Sums of squares for the gap of a spin-1 chain with a polarized valence bond

On an infinite chain with the spin-1 states |+⟩, |0⟩, |−⟩, Ω has amplitudes ⋯A(s₁)A(s₂)⋯, where
A(+) = [[0,6], [0,0]]
A(0) = [[1,0], [0,−2]]
A(−) = [[0,0], [−1,0]]
In H = Σhᵢ, each h projects 2 adjacent sites on the kernel of their density matrix in Ω. Bound the bulk gap Δ.

All bounds are rounded outwards (lower ones down, upper ones up). The percentage width comes from the printed bounds, as does the percentage after “at least”, which is rounded down.

The entries of A(s₁)A(s₂) give the 2-site states that occur in Ω:
(1,1): −6|+−⟩ + |00⟩
(1,2): −12|+0⟩ + 6|0+⟩
(2,1): 2|0−⟩ − |−0⟩
(2,2): 4|00⟩ − 6|−+⟩
They span 4 of 9 dimensions. Products of length 2 span all 2×2 matrices and 3 sites have exactly 4 zero-energy states. So on any longer stretch those differ only by their end indices, and Ω is the infinite chain's only one. The range of h, split into the parts P that it does not mix, is the orthogonal complement, spanned by these orthogonal vectors (squared norms in brackets):
P₁: φ₁ = |++⟩ (1)
P₂: φ₂ = |−−⟩ (1)
P₃: φ₃ = |+0⟩ + 2|0+⟩ (5)
P₄: φ₄ = |+−⟩ + 6|00⟩ + 4|−+⟩ (53)
P₅: φ₅ = |0−⟩ + 2|−0⟩ (5)

The transfer map E(X) = ΣA(s)XA(s)ᵀ is [[1,36], [1,4]] on X₁₁,X₂₂ and −2 on X₁₂ (likewise transposed). From (x + 2)²(x² − 5x − 32) = 0 its top eigenvalue is λ = (5 + 3√17)/2, with left eigenvector L = diag(1, 7.685) and right R = diag(1, 0.2135). The next in modulus is −3.685, so the correlation length is 1.17.

Upper bound. Superpose, with phases zˣ = e^(ikx), the states in which site x has B in place of A, where B(+) = 0, B(0) = e₁₁, B(−) = −e₂₁ in matrix units eᵢⱼ. A term of H feels only the copies with B under it, and each φ with N ≠ 0 contributes (from unrounded λ, L and R, here and below):
φ | N = ⟨φ|BA + zAB⟩ | tr(N†LNR)/‖φ‖²
φ₃ | 12e₁₂ | 6.1477
φ₄ | 6e₁₁ − 24e₂₂ | 18.507
φ₅ | −2e₂₁ | 6.1477
The sum 30.80, over λ²tr(LR) = 199.1, is the energy per site: 0.1547 at k = π. Less their component 0.379 along Ω, copies 0,1,2,3 sites apart overlap by 0.235, −0.0998, 0.0424, −0.0180, and the Fourier sum of all overlaps is the squared norm per site, 0.5821. So Δ ≤ 0.266. The single mode Σₓe^(ikx)(Oₓ − ⟨O⟩)Ω with O = Sᶻ and k = π gives 0.266. Optimizing B on 1, 2, 3, 4, 5 sites (8, 24, 72, 216, 648 parameters, 2 s) gives Δ ≤ 0.2658, 0.25728, 0.257200, 0.257195, 0.257194 at k = π.

A short certificate, checked exactly, is M = 0.5{h₁,h₂} + 0.5{h₂,h₃} + {h₁,h₃} + ΣᵢΣ_P aᵢ(P) Pᵢ ≥ 0, where h = ΣP:
P | a₁, a₂, a₃ | 1 − Σa
P₁, P₂ | 0.1, 0.6, 0.07 | 0.23
P₃ | 0.13, 0.45, 0.19 | 0.23
P₄ | 0.21, 0.35, 0.21 | 0.23
P₅ | 0.19, 0.45, 0.13 | 0.23
The anticommutators have total weight 1 at each distance up to 2, as in H², and farther terms commute and have products ≥ 0. So the translates of M add up to at most H² − 0.23H, and Δ ≥ 0.23.

Lower bounds. Let εₘ be the least nonzero level of m consecutive terms with open ends. Terms more than 1 apart commute, so their products are ≥ 0, and ‖h‖ ≤ 1. Squaring the block and adding its translates, as Knabe did, then gives Δ ≥ (mεₘ − 1)/(m − 1). Gosset and Mozgunov's weights j(m + 1 − j) on the terms give (28/27)(ε₆ − 3/28) at m = 6. More flexibly, a semidefinite program makes Σᵢⱼhᵢhⱼ/(m − |i − j|) − γΣhᵢ/m + Y⊗1 − 1⊗Y ≥ 0 on the block, where Y acts on the excited states of m − 1 terms, within each class of strings that they connect. Over all translates Y cancels and only distant products are missing, so H² ≥ γH and Δ ≥ γ.
m | largest matrix | εₘ ≥ | Knabe | Gosset–Mozgunov | unknowns in Y | γ | seconds
2 | 7 | 0.4848 | none | none | 5 | 0.0361 | 0.02
3 | 19 | 0.4037 | 0.105 | 0.144 | 59 | 0.242 | 0.04
4 | 51 | 0.3557 | 0.140 | 0.185 | 525 | 0.25701 | 0.2
5 | 141 | 0.3294 | 0.161 | 0.204 | 4407 | 0.257122 | 12
6 | 393 | 0.3117 | 0.174 | 0.212 | – | not run | 0.2

What mattered at m = 4. Each version of that inequality is limited by a worst block state (uncertified), whose products at distance 0, 1, … add up to about the best γ, in units of its energy. With Y = 0 it has 16, 34, 34, 16% of its energy on successive terms, whereas Y forces equal shares.
version | % of its energy in the leading parts of h | products by distance | γ
Y = 0 | P₄: 55.9, P₃: 21.6, P₅: 21.6, the rest: 0.9 | 1.000, −0.877, 0.031, 0.0001 | 0.154
no products beyond distance 1 | P₄: 50, P₃: 23, P₅: 23, P₁: 2, the rest: 2 | 1.000, −0.820 | 0.179
full | P₄: 55, P₃: 22, P₅: 22, the rest: 1 | 1.000, −0.772, 0.029, 0.0001 | 0.25701
The best trial state puts <1, <1, 22, 56, 22% of its energy in P₁, P₂, P₃, P₄, P₅.

So 0.257122 ≤ Δ ≤ 0.257194, a width of 0.028% of the upper bound. The level ε₆ exceeds Δ by at least 21%. A ring of 9 sites has gap 0.296 (uncertified), but these bounds are for the infinite chain.